Spin-3/2 Ising model on the fcc lattice, with J₁, J₂, h and D

The infinite fcc lattice consists of the integer points (x, y, z) with x + y + z even, with metric R² = x² + y² + z². Each site has a doubled spin S = ±1 or ±3, and H = Σ J SᵢSⱼ + Σ D Sᵢ² − Σ h Sᵢ, counting each pair once, with couplings labelled by symmetry class.

class | R² | example | pairs per site
1 | 2 | (0,0,0) to (1,1,0) | 6
2 | 4 | (0,0,0) to (2,0,0) | 3

Bound the ground-state energy per site, E₀, for (J₁, J₂, h, D) = (8, 7, 317, 26), (10, 8, 115, 22), (8, 9, 171, 14), (3, 2, 104, 11), (12, 2, 306, 29), (3, 2, 52, 2) and (20, 12, 183, 77).

With spatial averages M = ⟨S⟩, Q = ⟨S²⟩ and C = ⟨SᵢSⱼ⟩, the energy per site is E = 6J₁C₁ + 3J₂C₂ − hM + DQ. An inequality that holds in every state of a small cluster can be averaged over all the cluster's symmetry images. That makes it a linear constraint on these moments in any configuration, periodic or not. Below, a, b, c, … are the values on a cluster's sites, in order, and brackets give the classes of their pairs. Each step adds a constraint that the last optimum violates, and minimizes E again. The steps were picked from a wider search, with the final certificate known.

For (8, 7, 317, 26), E = −317M + 26Q + 48C₁ + 21C₂. Term by term, E ≥ −1546 at the moments (M, Q, C₁, C₂) = (3, 1, −9, −9).
On the site a (0,0,0), ⟨(a−2)²⟩ = 4 − 4M + Q ≥ 1, as the sum is odd, so L₁ = 3 − 4M + Q ≥ 0. It was −8 at the last optimum; now linear programming gives E ≥ −1338 at (3, 9, −9, −9).
On (0,0,0), (1,1,0) [in class 1], (a+b−3)² ≥ 1 gives L₂ = 4 − 6M + Q + C₁ ≥ 0. It was −14; now E ≥ −666 at (3, 9, 5, −9).
On (0,0,0), (2,0,0) [in class 2], (a+b−3)² ≥ 1 gives L₃ = 4 − 6M + Q + C₂ ≥ 0. It was −14; now E ≥ −1795/3 at (2/3, 9, −9, −9).
On the sites of L₂, (a+b−1)² ≥ 1 gives L₄ = −2M + Q + C₁ ≥ 0. It was −4/3; now E ≥ −566 at (1, 9, −7, −7).
On the square a (1,−1,0), b (0,0,0), c (2,0,0), d (1,1,0) [ab, ac, bd, cd in class 1; ad, bc in 2], ⟨(a+b+c+d−7)²⟩ = 49 − 56M + 4Q + 8C₁ + 4C₂ ≥ 1, so L₅ = 12 − 14M + Q + 2C₁ + C₂ ≥ 0. It was −14; now E ≥ −272 at (1, 9, −7, 7).
On a (1,−1,0), b (0,0,0), c (2,0,0), d (1,1,0), e (1,0,1) [ab, ac, ae, bd, be, cd, ce, de in 1; ad, bc in 2], ⟨(a+b+c+d+e−8)²⟩ = 64 − 80M + 5Q + 16C₁ + 4C₂ ≥ 1, so L₆ = 63 − 80M + 5Q + 16C₁ + 4C₂ ≥ 0. It was −56; now E ≥ −256 at (5/3, 11/3, 8/3, 7/3).
The certificate is E + 256 = (13/4)L₁ + 4L₃ + 10L₅ + (7/4)L₆, in which no term is negative. From above, a search of periodic cells suggests S = +3 where 3x + 5y − z ≡ 0, 4 mod 12; otherwise S = +1 (6-site cell). Per cell SᵢSⱼ sums to 96 over 36 and 42 over 18 pairs, which matches the optimum, so E₀ = −256.
Relative to the ordering energy (a uniformly random configuration’s energy minus this one’s), 130 + 256 = 386, the gap went 334%, 280%, 106%, 89%, 80%, 4.1%, 0, and dropping one constraint reopens it to 0.34% (L₁), 2.1% (L₃), 5.2% (L₅) or 4.1% (L₆). As C₂ = 7/3 − (7/6)L₁ + (5/3)L₃ − (4/3)L₅ + (1/6)L₆, any configuration within ε of E₀ has 7/3 − (14/39)ε ≤ C₂ ≤ 7/3 + (5/12)ε.

For (10, 8, 115, 22), E = −115M + 22Q + 60C₁ + 24C₂. With L₁ to L₆, E ≥ −16974/35 at (−36/35, 243/35, −9, −9).
On the sites of L₅, ⟨(a+b+c+d−1)²⟩ = 1 − 8M + 4Q + 8C₁ + 4C₂ ≥ 1, so L₇ = −2M + Q + 2C₁ + C₂ ≥ 0. It was −18; now E ≥ −126 at (0, 9, −9, 9).
On the regular octahedron a (1,0,−1), b (1,−1,0), c (0,0,0), d (2,0,0), e (1,1,0), f (1,0,1) [ab, ac, ad, ae, bc, bd, bf, ce, cf, de, df, ef in 1; af, be, cd in 2], ⟨(a+b+c+d+e+f−3)²⟩ = 9 − 36M + 6Q + 24C₁ + 6C₂ ≥ 1, so L₈ = 4 − 18M + 3Q + 12C₁ + 3C₂ ≥ 0. It was −50; now E ≥ −164/3 at (2/3, 9, 2/3, −9).
On the sites of L₃, −3a − 3b + ab ≥ −9 in all 4² states, so L₉ = 9 − 6M + C₂ ≥ 0. It was −4; now E ≥ −140/3 at (2/3, 5, 2/3, −5).
On the sites of L₃, (a+b−1)² ≥ 1 gives L₁₀ = −2M + Q + C₂ ≥ 0. It was −4/3; now E ≥ −113/3 at (1/3, 23/3, 0, −7).
The certificate is E + 113/3 = (1/2)L₇ + (59/12)L₈ + 2L₉ + (27/4)L₁₀. Take S = −1 where 3x + 5y − z ≡ 0 mod 12; S = −3 for 4, 8; otherwise S = +3 (6-site cell). Per cell SᵢSⱼ sums to 0 over 36 and −126 over 18 pairs, which matches the optimum, so E₀ = −113/3.
Relative to the ordering energy, 110 + 113/3 = 443/3, the gap went 303%, 60%, 12%, 6.1%, 0, and dropping one constraint reopens it to 0.23% (L₇), 60% (L₈), 5.0% (L₉) or 6.1% (L₁₀). For general couplings the multipliers are (6J₁ + 18J₂ − h − 4D)/2 on L₇, (h + 4D − 18J₂)/12 on L₈, 3J₂ − D on L₉ and (h + 8D − 12J₁ − 18J₂)/4 on L₁₀. Varying h alone, the proof holds for 88 ≤ h ≤ 116. Above 116 the structure is beaten by S = −3 where 3x + 5y − z ≡ 0 mod 12; S = −1 for 4, 8; otherwise S = +3 (6-site cell), with moments (2/3, 19/3, 1/3, −5).

For (8, 9, 171, 14), E = −171M + 14Q + 48C₁ + 27C₂. With L₁ to L₁₀, E ≥ −2115/14 at (47/42, 5, 2/3, −16/7).
On the sites of L₈, ⟨(a+b+c+d+e+f−5)²⟩ = 25 − 60M + 6Q + 24C₁ + 6C₂ ≥ 1, so L₁₁ = 4 − 10M + Q + 4C₁ + C₂ ≥ 0. It was −38/21; now E ≥ −433/3 at (2/3, 19/3, 1/3, −5).
The certificate is E + 433/3 = (31/12)L₈ + 13L₉ + 2L₁₀ + (17/4)L₁₁. Take S = −3 where 3x + 5y − z ≡ 0 mod 12; S = −1 for 4, 8; otherwise S = +3 (6-site cell). Per cell SᵢSⱼ sums to 12 over 36 and −90 over 18 pairs, which matches the optimum, so E₀ = −433/3.
Relative to the ordering energy, 70 + 433/3 = 643/3, the gap went 3.1%, 0, and dropping one constraint reopens it to 3.6% (L₈), 19% (L₉), 1.2% (L₁₀) or 3.1% (L₁₁). The simpler choice of S = −3 where x + y − z ≡ 0 mod 4; otherwise S = +3 (2-site cell) has moments (0, 9, 0, −9), so the certificate's nonzero terms are L₈ = 4 and L₁₁ = 4, and it lies (31/12)·4 + (17/4)·4 = 82/3 above the lower bound.

For (3, 2, 104, 11), E = −104M + 11Q + 18C₁ + 6C₂. With L₁ to L₁₁, E ≥ −523/7 at (43/35, 15/7, 43/35, 43/35).
On (0,0,0), (1,1,0), (1,0,1) [all pairs in class 1], (a+b+c−4)² ≥ 1 gives L₁₂ = 5 − 8M + Q + 2C₁ ≥ 0. It was −8/35; now E ≥ −369/5 at (7/5, 13/5, 9/5, 9/5).
On the sites of L₈, ⟨(a+b+c+d+e+f−9)²⟩ = 81 − 108M + 6Q + 24C₁ + 6C₂ ≥ 1, so L₁₃ = 40 − 54M + 3Q + 12C₁ + 3C₂ ≥ 0. It was −4/5; now E ≥ −73 at (4/3, 7/3, 5/3, 5/3).
The certificate is E + 73 = 2L₁ + 3L₃ + 3L₁₂ + L₁₃. Take S = +3 where 3x + 5y − z ≡ 0 mod 12; otherwise S = +1 (6-site cell). Per cell SᵢSⱼ sums to 60 over 36 and 30 over 18 pairs, which matches the optimum, so E₀ = −73.
Relative to the ordering energy, 55 + 73 = 128, the gap went 1.3%, 0.63%, 0, and dropping one constraint reopens it to 1.6% (L₃), 0.13% (L₁₂) or 0.63% (L₁₃). Dropping just L₁ costs nothing. For general couplings the multipliers are (h − 18J₁ − 12J₂ − 2D)/2 on L₁, (12J₁ + 18J₂ − h + 4D)/4 on L₃, (18J₁ + 6J₂ − h + 4D)/2 on L₁₂ and (h − 12J₁ − 6J₂ − 4D)/12 on L₁₃. Varying J₂ alone, the proof holds for 4/3 ≤ J₂ ≤ 7/3. Below 4/3 the structure is beaten by S = +3 where 2x + z ≡ 0 mod 4; otherwise S = +1 (4-site cell), with moments (3/2, 3, 2, 8/3).

For (12, 2, 306, 29), E = −306M + 29Q + 72C₁ + 6C₂. With L₁ to L₁₃, E ≥ −3317/15 at (11/5, 119/15, 7/3, 9).
On the regular tetrahedron a (0,0,0), b (1,1,0), c (1,0,1), d (0,1,1) [all pairs in class 1], ⟨(a+b+c+d−7)²⟩ = 49 − 56M + 4Q + 12C₁ ≥ 1, so L₁₄ = 12 − 14M + Q + 3C₁ ≥ 0. It was −58/15; now E ≥ −212 at (3/2, 3, 2, 8/3).
The certificate is E + 212 = (1/4)L₁ + (81/4)L₁₂ + 2L₁₃ + (5/2)L₁₄. Take S = +3 where 2x + z ≡ 0 mod 4; otherwise S = +1 (4-site cell). Per cell SᵢSⱼ sums to 48 over 24 and 32 over 12 pairs, which matches the optimum, so E₀ = −212.
Relative to the ordering energy, 145 + 212 = 357, the gap went 2.6%, 0, and dropping one constraint reopens it to 3.7% (L₁₂), 1.3% (L₁₃) or 2.6% (L₁₄). Dropping just L₁ costs nothing. As Q = 3 + (1/2)L₁ + (3/2)L₁₂ − L₁₄, any configuration within ε of E₀ has 3 − (2/5)ε ≤ Q ≤ 3 + 2ε.

For (3, 2, 52, 2), E = −52M + 2Q + 18C₁ + 6C₂. With L₁ to L₁₄, E ≥ −158/3 at (2/3, 9, −1/3, −5).
On the square a (1,−1,0), b (0,0,0), c (2,0,0), d (1,1,0), add these lines, whose means follow the arrows:
  −3(a + b + c + d) → −12M
  ab + ac + bd + cd → 4C₁
  ad + bc → 2C₂
Over 4⁴ states the least sum is −18, so L₁₅ = 9 − 6M + 2C₁ + C₂ ≥ 0. It was −2/3; now E ≥ −52 at (1, 9, 0, −3).
The certificate is E + 52 = L₉ + 4L₁₁ + L₁₅ + 2(9 − Q). Take S = −3 where 3x + 5y − z ≡ 0, 4 mod 12; otherwise S = +3 (6-site cell). Per cell SᵢSⱼ sums to 0 over 36 and −54 over 18 pairs, which matches the optimum, so E₀ = −52.
Relative to the ordering energy, 10 + 52 = 62, the gap went 1.1%, 0, and dropping one constraint reopens it to 1.1% (L₉), 6.5% (L₁₁) or 1.1% (L₁₅). The simpler choice of S = −3 where x − z ≡ 0 mod 3; otherwise S = +3 (3-site cell) has moments (1, 9, −1, 1), so the certificate's nonzero terms are L₉ = 4 and L₁₅ = 2, and it lies 4 + 2 = 6 above the lower bound.

For (20, 12, 183, 77), E = −183M + 77Q + 120C₁ + 36C₂. With L₁ to L₁₅, E ≥ 4 at (1/3, 1, 0, −1/3).
The certificate is E − 4 = (9/2)L₇ + (37/4)L₈ + (15/4)L₁₀ + 41(−1 + Q). Take S = −1 where 3x + 5y − z ≡ 0, 4 mod 12; otherwise S = +1 (6-site cell). Per cell SᵢSⱼ sums to 0 over 36 and −6 over 18 pairs, which matches the optimum, so E₀ = 4.
Relative to the ordering energy, 385 − 4 = 381, dropping one constraint reopens the gap to 7.9% (L₇), 4.9% (L₈) or 1.3% (L₁₀). For general couplings the multipliers are (6J₁ + 6J₂ − h)/2 on L₇, (h − 6J₂)/12 on L₈, (6J₂ + h − 12J₁)/4 on L₁₀ and D − 3J₂ on (−1 + Q). Varying D alone, the proof holds for D ≥ 36. Below 36 the structure is beaten by S = −1 where 3x + 5y − z ≡ 0 mod 12; S = −3 for 4, 8; otherwise S = +3 (6-site cell), with moments (1/3, 23/3, 0, −7).

The searches whose results were kept took 0.2 s.